Delsarte–Yudin bounds for 62 particles on the sphere S² with the soft-core repulsion 1/(1 + (r/1.2)³)

N = 62 classical particles lie on the unit sphere in ℝ³, and r is the chord between two. The energy E sums 1/(1 + (r/1.2)³) over all 1891 pairs, and E₀ is its minimum. Particles may coincide.

Bounds are rounded outwards (lower ones down, upper ones up). Gaps and the slack on the trial come from the printed bounds, and shares of the slack are rounded so that they add up.

Write 1/(1 + (r/1.2)³) as f(t), with t = x·y = 1 − r²/2. The zonal polynomials of S² are P₁ = t, P₂ = (3t² − 1)/2, P₃ = (5t³ − 3t)/2, P₄ = (35t⁴ − 30t² + 3)/8, P₅ = (63t⁵ − 70t³ + 15t)/8, … By the addition theorem, each structure factor S_k = 1 + (1/31) Σ_pairs P_k(t) is a sum of squares. For h = Σ c_k P_k,
E = 1922 c₀ − 31 h(1) + Σ_pairs (f − h) + 31 Σ_(k≥1) c_k S_k,
so E₀ ≥ 1922 c₀ − 31 h(1) if h ≤ f and c₁, c₂, … ≥ 0. Numerically f = 0.459 + 0.408 P₁ + 0.155 P₂ + 0.0232 P₃ − 0.0139 P₄ − 0.0148 P₅ − 0.00867 P₆ + … The negative P₄ term rules out h = f.

Linear programs find h, and interval arithmetic proves h ≤ f. The dual optimum (uncertified) gives a particle w partners at each contact point t, and its first negative S_k shows the least degree worth trying next.
degree | t (w) with w ≥ 0.01 | f(t) | lower bound | next S_k ≤ −0.002 (k ≤ 30) | seconds
1 | −0.016 (61) | 0.374 | 706 | S₂ = −29 | 0.03
2 | −1 (15.2), 0.311 (45.8) | 0.178, 0.516 | 816.7 | S₃ = −32 | 0.03
3 | −1 (10.3), 0 (41.3), 1 (9.3) | 0.178, 0.379, 1 | 832.173 | – | 0.04

The best of 300 descents puts the particles on 6 sites, to within r = 0.02: 2 sites holding 11 and 4 sites holding 10. Pairs of sites lie at t = −0.999 (×3), −0.037 (×1), −0.017 (×4), −0.0003 (×2), 0.018 (×4), 0.037 (×1). Its S_k start 0.0022, 0.017, 0.14, 36, 0.092, 7.7. Its verified energy gives 832.173 ≤ E₀ ≤ 832.394. Random positions average 868.81, so the correlation energy (the amount that the upper bound saves) is 36.42. Relative to the correlation energy, the gap is 347% at degree 1, 43% at 2 and 0.61% at 3.

A short certificate is exactly
h = 0.44909 + 0.388 P₁ + 0.1397 P₂ + 0.0232 P₃,
with h ≤ f proved on 23 subintervals. It has h(1) = 0.99999 against f(1) = 1, so E₀ ≥ 832.151. Its slack on the trial is 0.243. From unrounded values, the S_k supply 83.5% of that, including S₁ (10.9%), S₂ (30.0%) and S₃ (42.6%). The table shares out the rest, assigning the trial's pairs to the nearest local minimum of f − h.
t | P₁, P₂, P₃ | f | h | pairs | share of slack
−1 | −1, 1, −1 | 0.17763 | 0.17759 | 320 | 5.7%
0.001 | 0.001, −0.5, −0.001 | 0.37960 | 0.37959 | 1281 | 9.6%
1 | 1, 1, 1 | 1.00000 | 0.99999 | 290 | 1.2%

The same h gives E₀ ≥ 0.224545N² − 0.499995N for every N.
N | lower | trial's sites × occupancy | upper
60 | 778.3623 | 6×10 | 778.3829
61 | 805.03 | 1×11 + 1×10 + 5×8 | 807.14
62 | 832.151 | 2×11 + 4×10 | 832.394
63 | 859.719 | 3×11 + 3×10 | 859.963
64 | 887.736 | 4×11 + 2×10 | 887.974

Must particles come close? If all pairs have r ≥ r₀, h ≤ f is only needed there, and degree 30 gives E ≥ 832.226 for r₀ = 0.02 and E ≥ 832.495 for r₀ = 0.05. The last exceeds the upper bound, so every ground state has a pair with r < 0.05.